Temple's bound for H₆⁵⁺ as a piece of the triangular lattice

Nuclei 1–6, each of charge 1, are fixed in the xy plane at (0,1), (2,1), (3,0), (3,2), (4,3) and (5,2), with x in units of 1.5 and y in units of 1.5√3. An electron in ℝ³, at distances r₁, …, r₆ from them, has H = −½Δ − 1/r₁ − … − 1/r₆ in atomic units. We enclose its ground energy E from a trial function's mean ⟨H⟩ and variance σ².

Bounds are rounded outwards (lower ones down, upper ones up), and gaps come from the printed numbers. Each basis's ⟨H⟩ and Eckart's numerator are rounded up, and ρ and Eckart's denominator down.

The point group is Cs, and no two sites are equivalent. The distances, which the sums use unrounded, are
site | to 1 | to 2 | to 3 | to 4 | to 5 | to 6 | others' charge/distance, summed | ⟨H⟩ in its 1s orbital
1 | 0 | 3 | 5.20 | 5.20 | 7.94 | 7.94 | 0.970 | −1.47
2 | 3 | 0 | 3 | 3 | 6 | 5.20 | 1.36 | −1.85
3 | 5.20 | 3 | 0 | 5.20 | 7.94 | 6 | 1.01 | −1.51
4 | 5.20 | 3 | 5.20 | 0 | 3 | 3 | 1.38 | −1.87
5 | 7.94 | 6 | 7.94 | 3 | 0 | 3 | 1.09 | −1.58
6 | 7.94 | 5.20 | 6 | 3 | 3 | 0 | 1.15 | −1.65

The ground state has no node, so the group leaves it unchanged, and all trial functions below are invariant too. If ρ is at most the next level of that symmetry, then ⟨(H−E)(H−ρ)⟩ ≥ 0, so E ≥ ⟨H⟩ − σ²/(ρ − ⟨H⟩) once ⟨H⟩ < ρ. Birman–Schwinger with N Sturmian shells on each of the 6 sites and a bounded tail certifies these floors under the first three such levels:
N | lowest | second | third | time
2 | −3.57 | −3.57 | −3.56 | 30 ms
4 | −2.23 | −2.17 | −2.08 | 40 ms
6 | −2.02 | −1.90 | −1.75 | 0.1 s
8 | −1.98 | −1.85 | −1.66 | 0.6 s
10 | −1.962 | −1.827 | −1.626 | 2.6 s
So take ρ = −1.83.

As a first trial function u, add up
e^(−0.8r₁²);
2e^(−0.1r₂²) + 8e^(−0.8r₂²);
e^(−0.8r₃²);
2e^(−0.1r₄²) + 10e^(−0.8r₄²);
2e^(−0.8r₅²);
3e^(−0.8r₆²).
With T = −½Δ and V = T − H, normalized u has ⟨T⟩ = 0.3890, ⟨V⟩ = 2.2695, ‖Tu‖² = 0.591, 2⟨Tu,Vu⟩ = 2.605 and ⟨V²⟩ = 5.917. So ⟨H⟩ is in [−1.8806, −1.8805] and σ² = ‖Hu‖² − ⟨H⟩² ≈ 0.591 − 2.605 + 5.917 − 3.536, from unrounded integrals, is at most 0.367, which gives E ≥ −1.8806 − 0.367/0.0505 ≥ −9.15.

Now give each site Gaussians with exponents 0.02×2.5ʲ, j = 0–31 for s, 1–10 for p, 1–6 for d and 2–4 for f, and keep their combinations of that symmetry; the interval integrals take 17 s. Temple uses the Ritz vector, and Lehmann's bound is Temple's maximized over the basis, which grows in j or in angular momentum, whichever gives the smaller σ². The split is the percentage of σ² within 0.12 of a site, from 0.12 to 1.2, and beyond 1.2 (uncertified).
basis | size | ⟨H⟩ | σ² ≤ | split | Temple | Lehmann | its gap/(−E)
s, j≤3 | 24 | −1.887 | 0.285 | 35/54/11 | −6.89 | −6.70 | 247%
s, j≤6 | 42 | −1.940 | 0.217 | 81/15/4 | −3.92 | −3.64 | 87%
s, j≤10 | 66 | −1.942 | 0.0548 | 76/9/15 | −2.44 | −2.40 | 23%
s, j≤15 | 96 | −1.942 | 0.0173 | 26/28/46 | −2.10 | −2.08 | 7.1%
sp, j≤15 | 216 | −1.9510 | 0.00653 | 65/10/25 | −2.005 | −2.004 | 2.7%
sp, j≤20 | 246 | −1.9510 | 0.00277 | 17/23/60 | −1.974 | −1.973 | 1.1%
spd, j≤20 | 354 | −1.95196 | 0.000604 | 72/11/17 | −1.9570 | −1.9566 | 0.24%
spd, j≤25 | 384 | −1.95196 | 0.000226 | 26/30/44 | −1.9539 | −1.9534 | 0.074%
spdf, j≤25 | 456 | −1.951990 | 8.14×10⁻⁵ | 62/18/20 | −1.95266 | −1.95252 | 0.027%
spdf, j≤31 | 492 | −1.951990 | 4.03×10⁻⁵ | 22/37/41 | −1.95233 | −1.95219 | 0.010%
In the last row Temple's bound is 4.03×10⁻⁵/0.122 ≈ 0.00033 under ⟨H⟩, and beats the Sturmian floor −1.962.

Raising the top exponent from 4.9 to 191 divides σ² by 4.0 and lifts Temple's bound by 1.5, while the unrounded ⟨H⟩ moves by 0.002. A missing cusp costs variance in proportion to (charge × ψ)² at the site. The best ψ has |ψ| = 0.041 at {1}, |ψ| = 0.31 at {2}, |ψ| = 0.050 at {3}, |ψ| = 0.44 at {4}, |ψ| = 0.10 at {5} and |ψ| = 0.14 at {6}, which, counting every site, predicts shares of <1%, 30%, 1%, 60%, 3% and 6% (rounded to total 100%); within 0.12 of the sites, the row s, j≤6 has 1%, 33%, 1%, 57%, 3% and 5%.

Leaving out some of the 492 functions moves the two unrounded bounds as follows:
left out | ⟨H⟩ rises by | Lehmann falls by
j>10 | 7.9×10⁻⁶ | 0.31
exponents up to 0.05 | 3.0×10⁻⁷ | 7.1×10⁻⁶
p | 0.00065 | 0.016
d | 0.00060 | 0.013
f | 2.4×10⁻⁵ | 0.00087
those on {1} | 0.00036 | 0.0022
those on {2} | 0.016 | 0.015
those on {3} | 0.00053 | 0.0026
those on {4} | 0.037 | 0.12
those on {5} | 0.0021 | 0.0064
those on {6} | 0.0039 | 0.0083

The second level's floor from N = 4, −2.17, is under E itself and can't serve as ρ. With ρ = −1.9 from N = 6, Temple's last gap would be 0.00078 in place of 0.00033. Lehmann's method with two levels under ρ = −1.63 gives E ≥ −1.95207. Its floor for the second level of this symmetry, with the second Ritz value, puts that level in [−1.81295, −1.81282], which is [0.13904, 0.13925] above E. By Eckart's inequality, at most (⟨H⟩ − E)/(ρ − E) ≤ 8.0×10⁻⁵/0.122 ≤ 0.00066 of the last Ritz vector's squared norm lies outside the true state. Altogether −1.95207 ≤ E ≤ −1.95199.